Bose–Hubbard model on the anisotropic triangular lattice at fixed chemical potential: moment bootstrap

Each site of the infinite anisotropic triangular lattice (parallel chains, joined by zigzag bonds) holds any number of bosons, n = b†b. A site has 2 chain bonds and 4 zigzag bonds.
H = −Σ_chain (b_i†b_j + h.c.) − ½ Σ_zigzag (b_i†b_j + h.c.) + 3 Σ n_i(n_i − 1) + Σ n_i.
Bound e, the lowest energy per site over all particle numbers.

Bounds and proved ranges are rounded outwards (lower ends down, upper ends up). Gaps come from the rounded bounds.

For a first lower bound, dropping (b_i − b_j)†(b_i − b_j) ≥ 0 from every bond leaves 3n(n − 1) − 3n on each site. For n = 0, 1, 2, … this convex function starts 0, −3, 0, 9, so e ≥ −3.

Trial states give the upper bounds −1.158 from a mean-field product with ⟨n⟩ = 0.73 and |⟨b⟩| = 0.80; −1.178 from a product of clusters of 4 sites.

The bootstrap works with the moments of a large periodic lattice's ground state, which stays a ground state when averaged over the space group, complex conjugation and the global phase. Let 1 be a neighbour of site 0 across a chain bond and 2 be a neighbour across a zigzag bond, and average over the choices. Then
e = ⟨n⟩ + 3⟨b†²b²⟩ − 2⟨b₀†b₁⟩ − 2⟨b₀†b₂⟩.
Minimizing this under constraints that the ground state obeys gives a lower bound. For any operators O, the matrix ⟨O†O′⟩ is positive (positivity), and ⟨[H, O]⟩ = 0 (stationarity). As no O can lower the energy, the matrix G(O, O′) = ½⟨O†[H, O′] + O′†[H, O]⟩ is positive too (stability). For example,
G(b, b) = −⟨n⟩ − 6⟨b†²b²⟩ + 2⟨b₀†b₁⟩ + 2⟨b₀†b₂⟩
G(b†, b†) = 1 + 13⟨n⟩ + 6⟨b†²b²⟩ − 2⟨b₀†b₁⟩ − 2⟨b₀†b₂⟩
G(n, n) = 2⟨b₀†b₁⟩ + 2⟨b₀†b₂⟩
G(b², b²) = −8⟨b†²b²⟩ − 12⟨b†³b³⟩ + 4⟨b₀†²b₀b₁⟩ + 4⟨b₀†²b₀b₂⟩
G(b†b², b†b²) = −7⟨b†²b²⟩ − 19⟨b†³b³⟩ − 6⟨b†⁴b⁴⟩ + 4⟨b₀†²b₀b₁⟩ + 4⟨b₀†²b₀b₂⟩ + 2⟨b₀†³b₀²b₁⟩ + 2⟨b₀†³b₀²b₂⟩
G(b†², b†²) = 16 + 104⟨n⟩ + 80⟨b†²b²⟩ + 12⟨b†³b³⟩ − 8⟨b₀†b₁⟩ − 8⟨b₀†b₂⟩ − 4⟨b₀†²b₀b₁⟩ − 4⟨b₀†²b₀b₂⟩
G(b, b†b²) = −7⟨b†²b²⟩ − 6⟨b†³b³⟩ + 2⟨b₀†²b₀b₁⟩ + 2⟨b₀†²b₀b₂⟩

The first rung is positivity for the operators 1, b₀², b₀³, and b, b† and n on site 0 and its 6 neighbours. Later rungs add stationarity and stability, which grow with the moments in use, and these groups of operators with their adjoints (not counting any that the first rung has):
hops (12 operators): b_i†b_j, n_j on bonds at site 0
far (24 operators): b within two steps
cubics (62 operators): b_i, n_i b_i, n_i b_j, b_i†b_j² on the hops' bonds
pairs (25 operators): b_i², b_i b_j there
quartics (37 operators): b_i†²b_i², b_i†²b_i b_j, n_i n_j there
integers: ⟨O†(n₀ − m)(n₀ − m − 1)O′⟩ is positive, for m = 0…3 and O of degree 2 or less
Each dual certificate is checked in interval arithmetic. Its residual is controlled by a priori bounds ⟨b†ᵏbᵏ⟩ ≤ 1.5, 1.0, 1.1, 1.2, … for k = 1, 2, …, which follow from G(bᵏ, bᵏ) ≥ 0.

Each row keeps the earlier constraints. Where there was a choice, the first column shows the gap that each candidate would leave, and the best was taken. Gaps to −1.178 are relative to the size of the best trial state's hopping energy, which is 2.59.
gap if added | added | moments | largest matrix | e ≥ | gap | seconds (other candidates excluded)
– | first rung | 15 | 8 | −3.001 | 70% | 0.03
– | stationarity and stability | 26 | 8 | −3.001 | 70% | 0.03
hops 14%, far 70%, cubics 9.7%, pairs 70%, quartics 65%, integers 70% | cubics | 140 | 38 | −1.428 | 9.7% | 0.08
hops 7.7%, far 8.8%, pairs 8.6%, quartics 8.4%, integers 7.8% | hops | 212 | 38 | −1.378 | 7.7% | 0.2
far 7.2%, pairs 7.0%, quartics 6.4%, integers 6.8% | quartics | 1050 | 57 | −1.343 | 6.4% | 4
far 5.2%, pairs 6.1%, integers 6.1% | far | 1371 | 57 | −1.312 | 5.2% | 7
pairs 5.0%, integers 4.8% | integers | 1371 | 57 | −1.303 | 4.8% | 6
– | pairs | 1371 | 57 | −1.303 | 4.8% | 9
The last rung has 133 stationarity equations. Its gap is 10% without stability, 6.8%* without quartics, 6.4% without cubics, 6.1% without far, 6.0% without hops, 5.0% without integers, 4.9% without stationarity and still 4.8% without pairs. An asterisk means that the solver stalled short of the optimum, and the entry is the best that was certified with those constraints or some of them.

Some optimal moments of the first and last rungs follow. They are uncertified, and quantities at an optimum use their unrounded values. Extremizing a moment on the last rung, with the energy held below the best trial state's, proves a range for it. A dash marks a first-rung moment that isn't in e, or a range that wasn't calculated.
moment | first rung | last rung | proved range
⟨n⟩ | 1.00 | 0.76 | 0.65 to 0.85
⟨b†²b²⟩ | 0.00 | 0.22 | 0.14 to 0.27
⟨b₀†b₁⟩ | 1.00 | 0.69 | 0.56 to 0.75
⟨b₀†b₂⟩ | 1.000 | 0.672 | –
⟨n₀n₁⟩ | – | 0.507 | –
⟨b†³b³⟩ | – | 0.030 | –
At the last optimum, G(b, b†b²)² ≤ G(b, b) G(b†b², b†b²) reads 0.436² ≤ 0.650 × 0.680. The density is strictly between 0 and 1, which excludes a Mott insulator of integer filling. Maximizing e under the same constraints, with no trial state, gives e ≤ 0.001. In all, −1.303 ≤ e ≤ −1.178. Fitted to the last rung's moments, the operator A ≈ b₀ + 0.76n₀b₀ − 0.32 Σ_chain b_j − 0.15 Σ_zigzag b_j + 0.028n₀ Σ_chain b_j + 0.0036n₀ Σ_zigzag b_j − 0.07 Σ_chain n_j b_j − 0.049 Σ_zigzag n_j b_j has ⟨A†A⟩ = 0.00086 before rounding, against 0.76 for its first term alone, so its square is a nearly tight constraint.

With stationarity, stability, cubics, hops and quartics added, at other chemical potentials:
coefficient of Σ n | e ≥ | trial state's e | ⟨n⟩
5/2 | −0.414 | −0.316 | 0.26 to 0.55
−1/2 | −2.71 | −2.49 | 0.86 to 1.16
−2 | −4.46 | −4.22 | 1.14 to 1.42